Lower bounds from smaller clusters, for charges (−3, +3, +1, −1) of masses (10, 1.5, 1, 1) in a plane

Four point charges move in a continuous plane, with H = Σ pᵢ²/2mᵢ + Σᵢ<ⱼ qᵢqⱼ/rᵢⱼ and ħ = 1. Particles 1 to 4 have charges −3, +3, +1, −1 and masses 10, 1.5, 1, 1. E is the bottom of the spectrum, at zero total momentum. Labels such as 12 name groups of particles. Bound E by splitting H.

Bounds are rounded outwards (lower ones down, upper ones up). Gaps, and percentages of them, come from the printed numbers.

If H is split into pieces, E is at least the sum of their ground energies. An attraction −g/r with kinetic energy νk²/2, where the momentum k is conjugate to the separation, has the ground energy −2g²/ν. An isolated pair has ν = 1/mᵢ + 1/mⱼ:
attracting pairs | g | ν | energy alone
12 | 9 | 23/30 | −211.3
13 | 3 | 1.1 | −16.36
24 | 3 | 5/3 | −10.8
34 | 1 | 2 | −1

Drop the repulsions (14, 23) and divide each particle's kinetic energy equally among its attractions. Rounded down, the pairs get ν₁₂ = 0.3833; ν₁₃ = 0.55; ν₂₄ = 5/6; ν₃₄ = 1, so E ≥ −2[81/0.3833 + 9/0.55 + 9/(5/6) + 1/1] ≥ −478.98. Better, particle 1 gives all to 12; 2 gives all to 12; 3 gives 0.86 to 13 and 0.14 to 34; 4 gives 0.86 to 24 and 0.14 to 34. Then ν₁₂ = 23/30; ν₁₃ = ν₂₄ = 0.86; ν₃₄ = 0.28, and E ≥ −2[81/(23/30) + 2 × 9/0.86 + 1/0.28] ≥ −260.31.

At zero total momentum p₁ can be eliminated, and any combination Σcₙpₙ with cⱼ − cᵢ = 1 (and c₁ = 0) is conjugate to the separation of i and j. A semidefinite program picks
k₁₂ = p₂ + 0.13p₃ + 0.19p₄, ν₁₂ = 0.76
k₁₃ = 0.01p₂ + p₃ + 0.11p₄, ν₁₃ = 0.972
k₂₄ = −0.05p₂ + 0.09p₃ + 0.95p₄, ν₂₄ = 1.032
k₃₄ = −0.48p₃ + 0.52p₄, ν₃₄ = 0.443
To three decimals, Σνk² is 0.763p₂² + 1.095p₃² + 1.09p₄² + 0.208p₂·p₃ + 0.193p₂·p₄ + 0.207p₃·p₄, and twice the kinetic energy is 0.767p₂² + 1.1p₃² + 1.1p₄² + 0.2p₂·p₃ + 0.2p₂·p₄ + 0.2p₃·p₄. Unrounded, the latter minus the former is positive semidefinite. So E ≥ −2[81/0.76 + 9/0.972 + 9/1.032 + 1/0.443] ≥ −253.64.

A triple can also keep part of a repulsion. Each takes a positive part of the kinetic form, which fixes its three ν (rounded here, with their shares of the isolated values; the rest of each is spent in triples that lack that pair). Its energy is at least inf (hφ)/φ for its Hamiltonian h and any φ > 0 (Barta). Here log φ is a polynomial of 255 terms in compactified distances, and Bernstein expansions verify the infimum. With optimized shares:
123: potential −3.96/r₁₂ − 2.97/r₁₃ + 2.97/r₂₃, with ν₁₂ = 0.3373 (44%), ν₁₃ = 0.4276 (39%), ν₂₃ = 0.4312 (26%). Its pair 12 alone would have −92.98, and the triple is above −93.484.
124: potential −5.04/r₁₂ − 2.97/r₂₄ + 2.97/r₁₄, with ν₁₂ = 0.4293 (56%), ν₂₄ = 0.7268 (44%), ν₁₄ = 0.1636 (15%). Its pair 12 alone would have −118.3, and the triple is above −118.845.
134: potential −0.03/r₁₃ − 0.49/r₃₄ + 0.03/r₁₄, with ν₁₃ = 0.2749 (25%), ν₃₄ = 0.9800 (49%), ν₁₄ = 0.2259 (21%). Its pair 34 alone would have −0.490, and the triple is above −0.493.
234: potential −0.03/r₂₄ − 0.51/r₃₄ + 0.03/r₂₃, with ν₂₄ = 0.2813 (17%), ν₃₄ = 1.0200 (51%), ν₂₃ = 0.2341 (14%). Its pair 34 alone would have −0.510, and the triple is above −0.514.
So E ≥ −93.484 − 118.845 − 0.493 − 0.514 ≥ −213.34.

From above, the separately calculated fragments 12 + 34 give E ≤ −212.30, which 200 correlated Gaussians don't improve. Relative to that energy:
pieces | E ≥ | gap | seconds
pairs, equal shares | −478.98 | 126% | –
pairs, tuned shares | −260.31 | 23% | –
pairs, mixed momenta | −253.64 | 19% | 0.03
triples | −213.34 | 0.49% | 92
Thus −213.34 ≤ E ≤ −212.30, from the row for triples. Triples close 97% of the gap that pairs leave.

The rest is uncertified. The triples' own trial energies add up to −212.31, so up to about 99% of their gap comes from bounding them, and the rest from the splitting. With the repulsions dropped, the best triples would give about −250. The last column is the loss, relative to |E|, of the best splitting without that triple and its copies.
triple | loss without it
123 | 7.6%
124 | 7.3%
134 | under 0.5%
234 | under 0.5%